Ground-state bootstrap of three coupled Kerr oscillators with one-photon driving

Bosonic modes a, b and c have, with no cut-off on the number of quanta,
  H = a†²a² − a†a − 0.5(a† + a) + b†²b² − b†b − 0.5(b† + b) + c†²c² − c†c − 0.5(c† + c) + (a†b + b†a) + (a†c + c†a).
Bound its lowest eigenvalue E₀ on both sides.

Bounds, including derived ones, are rounded outwards (lower ones down, upper ones up). Widths and growth factors come from the printed numbers.

Means are taken in a ground state, averaged over (b, c) → (c, b) and complex conjugation, so they are real. The equations of motion are
  [a, H] = 2a†a² − a + b + c − 0.5
  [b, H] = 2b†b² + a − b − 0.5
  [c, H] = 2c†c² + a − c − 0.5
Stationarity, ⟨[O, H]⟩ = 0, gives
  O = a: 2⟨a†a²⟩ − ⟨a⟩ + ⟨b⟩ + ⟨c⟩ − 0.5 = 0
  O = b: 2⟨b†b²⟩ + ⟨a⟩ − ⟨b⟩ − 0.5 = 0
  O = a²: 4⟨a†a³⟩ + 2⟨ab⟩ + 2⟨ac⟩ − ⟨a⟩ = 0
  O = a†b: −2⟨a†b†a²⟩ + 2⟨b†²ab⟩ + ⟨a†a⟩ − ⟨b†b⟩ − ⟨c†b⟩ − 0.5⟨a⟩ + 0.5⟨b⟩ = 0
  O = ab: 2⟨a†a²b⟩ + 2⟨b†ab²⟩ + ⟨a²⟩ − 2⟨ab⟩ + ⟨b²⟩ + ⟨bc⟩ − 0.5⟨a⟩ − 0.5⟨b⟩ = 0
No operator lowers the ground energy, so ⟨O†[H, O]⟩ ≥ 0:
  O = a: −2⟨a†²a²⟩ + ⟨a†a⟩ − ⟨b†a⟩ − ⟨c†a⟩ + 0.5⟨a⟩ ≥ 0
  O = a†: 2⟨a†²a²⟩ + 3⟨a†a⟩ + ⟨b†a⟩ + ⟨c†a⟩ − 0.5⟨a⟩ − 1 ≥ 0
  O = b: −2⟨b†²b²⟩ − ⟨b†a⟩ + ⟨b†b⟩ + 0.5⟨b⟩ ≥ 0
  O = b†: 2⟨b†²b²⟩ + ⟨b†a⟩ + 3⟨b†b⟩ − 0.5⟨b⟩ − 1 ≥ 0
  O = a†a: −⟨b†a⟩ − ⟨c†a⟩ + 0.5⟨a⟩ ≥ 0
  O = a†b: 2⟨a†²b†a²b⟩ − 2⟨a†b†²ab²⟩ − ⟨a†b†a²⟩ + 4⟨a†b†ab⟩ + ⟨b†²ab⟩ + ⟨b†c†ab⟩ − 2⟨b†²b²⟩ + 0.5⟨a†ab⟩ − 0.5⟨b†ab⟩ − ⟨b†a⟩ + 0.5⟨b⟩ ≥ 0

By themselves, squares O†O with O above degree 2 add nothing, since their leading terms can't cancel. They count in the rows that impose both ⟨O†O⟩ ≥ 0 and ⟨O†[H, O]⟩ ≥ 0. The table has the least and greatest ⟨H⟩ that the constraints allow, for all O up to a degree, from exactly checked semidefinite duals. The width between them is relative to 1.96, the best upper bound's gain over the best coherent state, whose energy is about −5.182.

constraints | free moments | lower | upper | width | seconds
squares only | 64 | −7.206 | none | — | 0.1
both, degree 2 | 110 | −7.198 | −1.91 | 2.7 | 0.7
both, degree 3 | 410 | −7.1426 | −6.77 | 0.19 | 50

A trial state with 18 oscillator states a mode gives E₀ ≤ −7.1393. With constraints left out at degree 3, each bound's distance from the opposite end of the best interval, [−7.1426, −7.1393], grows by the factor in brackets:

restriction | lower | upper
O above degree 2 only annihilates | −7.196 (×17) | −2.42 (×13)
O above degree 2 has at most one creation operator | −7.158 (×5.7) | −3.67 (×9.3)
no O above degree 2 mixes modes | −7.172 (×9.9) | −2.74 (×12)
⟨O†[H, O]⟩ ≥ 0 only to degree 2, stationarity kept | −7.1489 (×2.9) | −3.85 (×8.8)
⟨O†O⟩ only to degree 2 | −7.186 (×14) | −5.66 (×4.0)

With ⟨H⟩ at most the trial state's energy, the constraints bound other means, beside uncertified values.

mean of | certified at degree 3 | an optimum with squares only
a†a | [1.625, 1.639] | 1.64
b†b | [1.5241, 1.5335] | 1.53
a†²a² | [1.586, 1.619] | 1.59
a† + a | [−1.932, −1.889] | −1.79
a†² + a² | [0.799, 0.829] | 0.65
a†b + b†a | [−2.884, −2.862] | −2.87
a†b† + ab | [−1.276, −1.242] | −1.07
a†b†ab | [2.228, 2.259] | 2.28

The best coherent state, rounded to a = −1.1, b = 1.1 and c = 1.1, gives E₀ ≤ −5.177. The ratio ⟨a†²a²⟩/⟨a†a⟩² is in [0.590, 0.614], so the number distribution is narrower than Poisson's. The covariance of a†a and b†b is negative, in [−0.286, −0.217].